Barta's bound for the XXZ model on an 11-site fragment of the face-centred cubic lattice

For 11 spins 1/2, H = Σ (−SᵢˣSⱼˣ − SᵢʸSⱼʸ − 0.5 SᵢᶻSⱼᶻ) over 24 bonds: 1–2, 1–3, 1–4, 2–3, 2–4, 3–4, 3–6, 3–7, 3–8, 4–7, 4–8, 5–6, 5–9, 5–10, 6–7, 6–9, 6–10, 6–11, 7–8, 7–10, 7–11, 8–11, 9–10, 10–11. Bound the lowest energy E with total Sᶻ = 1/2, and the step from E to the lowest energy with Sᶻ = 3/2.

Bounds are rounded outwards (lower ones down, upper ones up) unless marked “about”, and the stars' minima are rounded down. Errors and the step's range come from the printed bounds.

Every exchange element is −1/2, though the graph has odd loops, so E ≥ min Hψ/ψ for any ψ > 0 on the 462 configurations with 5 spins down. If a counts antiparallel bonds, ψ = 1 has Hψ/ψ = −3 − 0.25a. As a is at most 17 and averages 24×2×5×6/(11×10) = 144/11, −7.25 ≤ E ≤ −6.272.

Take ψ = tᵃ with t = 1.04. Exchanging an antiparallel bond's spins adds −½t^(the change in a) to the diagonal energy. The worst configuration at each a:
a | configurations | down spins of the worst | Hψ/ψ
17 | 6 | {1,4,6,8,10} | 1.25 − ½(2 + 3t⁻¹ + 5t⁻² + 4t⁻³ + 3t⁻⁴) ≥ −6.564
16 | 20 | {1,3,6,8,10} | 1 − ½(2t + 3 + 3t⁻¹ + 6t⁻² + 2t⁻³) ≥ −6.645
15 | 76 | {3,4,5,7,10} | 0.75 − ½(t² + t + 6 + 5t⁻¹ + 2t⁻²) ≥ −6.640
14 | 112 | {3…7} | 0.5 − ½(2t² + 5t + 6 + t⁻¹) ≥ −6.663
13 | 108 | {3,5,6,7,8} | 0.25 − ½(2t³ + 6t + 5) ≥ −6.495
12 | 64 | {1,4,5,8,9} | −½(3t³ + 4t² + 2t + 3) ≥ −6.391
11 | 30 | {3,4,6,7,8} | −0.25 − ½(t⁵ + 2t³ + 4t² + 3t + t⁻²) ≥ −6.169
10 | 22 | {4,7,8,10,11} | −0.5 − ½(4t⁴ + 4t² + 2t) ≥ −6.043
9 | 12 | {1,2,4,5,9} | −0.75 − ½(t⁵ + 5t³ + 2t² + t) ≥ −5.773
8 | 8 | {1,3,4,7,8} | −1 − ½(t⁶ + t⁵ + 2t⁴ + 2t² + t + 1) ≥ −5.513
7 | 2 | {1,2,3,4,7} | −1.25 − ½(t⁶ + 2t³ + 3t² + t⁻²) ≥ −5.093
5 | 2 | {1,2,3,4,8} | −1.75 − ½(t⁸ + t⁵ + 2t⁴ + t²) ≥ −4.754
So E ≥ −6.663. Raising t worsens the row a = 14, and lowering it a = 16. Numerically, those values of a hold 30% and 6.7% of the true state's weight.

For comparison, a star of d bonds with Sᶻ = m has its lowest level at −Δ/4 − ½√((d+1)²/4 + (Δ² − 1)m²) if |m| ≤ (d − 1)/2, where Δ = −0.5 is the zz coupling. Its polarized states, at Δd/4, lie higher. H is half the sum of the stars of 3, 4, 5 and 6 bonds around every site, with the minima 0.125 − 4/4, 0.125 − ½√(2.5² − 0.75×0.5²), 0.125 − 6/4 and 0.125 − ½√(3.5² − 0.75×0.5²), so E ≥ ½(−4×0.875 − 2×1.107 − 2×1.375 − 3×1.612) = −6.65.

The eigenvector certifies −6.36927 ≤ E ≤ −6.36926. Barta's and Rayleigh's bounds, each optimized, with parameters counted after symmetry and errors relative to that upper end:
  tᵃ (1 parameter): −6.657 (4.5%) and −6.341 (0.44%)
  a factor per bond and site (15 parameters): −6.488 (1.9%) and −6.3638 (0.086%)
  + pairs at distance 2 (20 parameters): −6.386 (0.26%) and −6.36921 (<0.001%)
  + all pairs (20 parameters): −6.386 (0.26%) and −6.36921 (<0.001%)
Rayleigh's best t is about 1.082, and at its unrounded value Barta's bound is about −6.8.

With 4 spins down, such functions give [−6.163, −6.14839]. So by them alone the step lies between −6.163 + 6.36921 = 0.20621 and −6.14839 + 6.386 = 0.23761. That sector's eigenvector certifies [−6.14845, −6.14844], and the two eigenvectors narrow the difference to [0.22081, 0.22083].